SiH₃ torsion in silanol: the A–E splitting

The SiH₃ group of silanol (SMILES O[SiH3]) turns about its Si–O bond. In cm⁻¹, on 2π-periodic functions,

H = −27.8 d²/dφ² + V, V = 178(1 − cos 3φ)/2 − (1 − cos 6φ)/2.

V was fitted to CCSD(T)/def2-TZVPP energies along a relaxed scan, and F = 27.8 comes from the reduced moment of inertia; the rounded numbers define H.

H mixes the waves exp(imφ) only within a class of m modulo 3. Let E_A and E_E be the lowest levels for m ≡ 0 and m ≡ 1, and bound δ = E_E − E_A. All claims are about this model, not about experiment.

Bounds, including derived ones and any figure marked "at least", are rounded outwards (lower ones down, upper ones up). Widths and ratios come from the printed numbers.

With c = cos 3φ, V = 88 − 89c + c² ≥ 0. The positive function exp(bc) has local energy Hψ/ψ = V + 250.2(bc − b²(1 − c²)). At b = 0.28 that is 68.38432 − 18.944c + 20.61568c², least at c = 0.459, so by Barta's inequality both levels are at least 64.03.

In plane waves the diagonal is 27.8m² + 88.5, and m is coupled to m ± 3 by −44.5 and to m ± 6 by 0.25. For E_E keep the 3 waves m = −2, 1, 4, whose diagonal entries are 199.7, 116.3, 533.3. The lowest eigenvector of this block is about (0.384, 0.919, 0.093), and gives E_E ≤ 93.224.

Since V ≥ 0 and E_E ≤ 93.3, on the omitted waves H − E_E is at least the diagonal matrix 27.8m² − 93.3, which is 601.7 at m = −5, 1268.9 at m = 7, 1685.9 at m = −8 and 2686.7 at m = 10, and larger beyond. Eliminating them (a Schur complement) therefore takes at most Σₘ H_am H_mb/(27.8m² − 93.3) from the block, as a matrix in a and b. The corners lose 44.5²/601.7 + 0.25²/1685.9 = 3.2911 at m = −2 and 44.5²/1268.9 + 0.25²/2686.7 = 1.5606 at m = 4; the off-diagonal entries beside them lose −0.0185 and −0.00877, and the diagonal loses 0.000153 at m = 1. With 92.728 subtracted from its diagonal, the lowered block has the positive pivots 103.7, 4.488, 0.10. So E_E ≥ 92.728.

Keeping more waves of least |m| in each class gives:

waves | E_A | E_E | δ | width/final δ | time
1 | [64, 89] | ≤ 116.4 | no bound | – | 2 ms
3 | [73.468, 73.576] | [92.728, 93.224] | [19.15, 19.76] | 0.032 | 8 ms
5 | [73.47812, 73.47820] | [92.79244, 92.79306] | [19.31424, 19.31494] | 3.6×10⁻⁵ | 20 ms

With 1 wave the omitted floor, 111.2 at |m| = 2, is not above the rounded upper bound 116.4, so E_E has no Schur bound. Barta's bound misses E_A by 9.4, or 0.49 times δ, and the Schur bound overtakes it with 3 waves. The two levels' brackets separate with 3 waves. For silanol the splitting is 579.02 to 579.05 GHz, 0.695 of the free rotor's value 27.8 cm⁻¹.

Changing one thing at a time:

change | waves | E_A | δ | lower end/19.31424
SiD₃ (F = 26.2) | 5 | [72.655, 72.656] | [17.53, 17.54] | 0.908
SiT₃ (F = 25.6) | 5 | [72.324, 72.325] | [16.87, 16.88] | 0.873
cos 6φ term dropped | 5 | [73.957, 73.958] | [19.3035, 19.3045] | 0.999
coefficient 178 lowered to 150 | 5 | [63.682, 63.683] | [21.16, 21.17] | 1.10
coefficient 178 raised to 200 | 5 | [80.763, 80.764] | [17.89, 17.90] | 0.926

Second-order perturbation theory in the coupling 44.5 gives 27.8 − (44.5²/27.8)(1/3 + 1/15 − 2/9) = 15.14 without the term in cos 6φ, which is too low by at least 4.1.

Gaps and ratios use the printed bounds unless stated. Intermediate decimals and uncertified values are each rounded from full precision. The final splitting is the row with 5 waves.